A correlation in the three-level solid-on-solid model on the honeycomb lattice

The infinite honeycomb lattice has sites A and B in each cell (x,y). The bonds are A–B, A–B(−1,0), A–B(0,−1) and their translates, where a bare letter means cell 0. Each site has a height h = 0 to 2, with steps gᵢⱼ = |hᵢ − hⱼ|, and eᵢ is 1 at either wall (h = 0 or 2) and 0 between them. The Boltzmann weight has a factor (3/4)^gᵢⱼ for each bond and 3^eᵢ for each site. Bound ⟨gᵢⱼ⟩ on sites A and B, averaged over the lattice's symmetries, in any periodic Gibbs state.

Bounds are rounded outwards (lower ones down, upper ones up), and the gaps between them come from the printed numbers.

Averaging over lattice symmetries and reflecting the heights keeps a state Gibbs. In a Gibbs state any finite set of free sites has Boltzmann probabilities given its boundary (the Dobrushin–Lanford–Ruelle equations), but the boundary's distribution is unknown. So any quantity's average lies between its least and greatest conditional mean, and terms that average to zero by symmetry may be added to it first. The tables give these conditional means, with one boundary state for each distinct row of means, and in each ⟨X⟩ is the wanted average.

Let site 0 = A be free, with the boundary 1 = B, 2 = B(−1,0), 3 = B(0,−1). Take X = (g₀₁ + g₀₂ + g₀₃)/3, Y = e₀ and V = (e₁ + e₂ + e₃)/3. By symmetry ⟨Y⟩ = ⟨V⟩.
boundary | odds 0:1:2 | X | Y | V | X − (2/5)(Y − V) | X − (1/12)(Y − V)
000 | 4096:576:729 | 0.37660 | 0.89335 | 1 | 0.41926 | 0.385
001 | 256:64:81 | 263/401 | 337/401 | 2/3 | 0.586 | 0.641
002 | 16:4:9 | 80/87 | 25/29 | 1 | 0.975 | 27/29
011 | 144:64:81 | 676/867 | 225/289 | 1/3 | 0.602 | 0.743
012 | 9:4:9 | 31/33 | 9/11 | 2/3 | 0.879 | 0.927
111 | 81:64:81 | 81/113 | 81/113 | 0 | 0.430 | 0.657
X − (2/5)(Y − V) is least at 000, so ⟨X⟩ ≥ 0.4192. X − (1/12)(Y − V) is greatest at 002, so ⟨X⟩ ≤ 27/29.

Let sites 0 = B(−1,0) and 1 = A be free, with the boundary 2 = A(−1,0), 3 = A(−1,1), 4 = B, 5 = B(0,−1). Take X = g₀₁, Y = (g₀₂ + g₀₃ + g₁₄ + g₁₅)/4, V = (e₀ + e₁)/2 and W = (e₂ + e₃ + e₄ + e₅)/4. By symmetry ⟨X⟩ = ⟨Y⟩ and ⟨V⟩ = ⟨W⟩.
boundary | X | Y | V | W | X + (6/11)(X − Y) − (1/9)(V − W) | X − (4/11)(X − Y) + (1/15)(V − W)
0000 | 0.5813 | 0.4649 | 0.8817 | 1 | 0.658 | 0.531
0001 | 0.6733 | 0.6279 | 0.8525 | 3/4 | 0.687 | 0.664
0002 | 0.766 | 0.773 | 0.865 | 1 | 0.777 | 0.760
0011 | 0.7736 | 0.6592 | 0.8206 | 1/2 | 0.800 | 0.753
0012 | 0.8705 | 0.7180 | 0.8435 | 3/4 | 0.943 | 0.821
0022 | 0.9703 | 0.6365 | 0.8671 | 1 | 1.167 | 0.840
0101 | 0.7203 | 0.7722 | 0.8234 | 1/2 | 0.6561 | 0.761
0102 | 0.769 | 0.898 | 0.838 | 3/4 | 0.689 | 0.822
0111 | 0.770 | 0.781 | 0.793 | 1/4 | 0.704 | 0.810
0112 | 0.820 | 0.819 | 0.818 | 1/2 | 0.785 | 0.841
0202 | 234/305 | 1 | 261/305 | 1 | 0.6563 | 0.84225
0211 | 0.7724 | 0.8847 | 0.8107 | 1/2 | 0.677 | 0.834
1111 | 0.7666 | 0.7640 | 0.7640 | 0 | 0.683 | 0.817
X + (6/11)(X − Y) − (1/9)(V − W) is least at 0101, so ⟨X⟩ ≥ 0.6561. X − (4/11)(X − Y) + (1/15)(V − W) is greatest at 0202, so ⟨X⟩ ≤ 0.8423.

Using every such identity gives a linear program for the boundary states' probabilities. Each row below adds one set of free sites, which replaces any that it contains. Gaps are relative to |⟨gᵢⱼ⟩ − 8/9|, the distance from random states, which is 0.129 at the last row's midpoint.
region added | unknowns | ⟨gᵢⱼ⟩ ≥ | ⟨gᵢⱼ⟩ ≤ | gap | time
each single site | 6 | 0.420 | 0.930 | 395% | <0.01 s
B(−1,0), A | 17 | 0.657 | 0.841 | 143% | <0.01 s
B(0,−1), A(1,−1), A | 70 | 0.721 | 0.797 | 59% | 0.03 s
A, B, A(1,0), A(0,1) | 76 | 0.721 | 0.788 | 52% | 0.05 s
B(0,−1), A(1,−1), A, B, A(1,0) | 281 | 0.740 | 0.779 | 30% | 1 s
B(0,−1), A(1,−1), B(1,−1), A, B, A(1,0) | 128 | 0.740 | 0.779 | 30% | 0.6 s

In row 3, the range is [0.626, 0.825] from one region and its own symmetries alone, [0.671, 0.812] with identities between single sites and [0.721, 0.798] with those between pairs. With the weight (3/4)^(gᵢⱼ) changed to w^(gᵢⱼ), row 3 gives [0.085, 0.631] at w = 2/5, [0.426, 0.715] at w = 3/5, [0.830, 0.853] at w = 5/6 and [0.905, 0.910] at w = 10/11.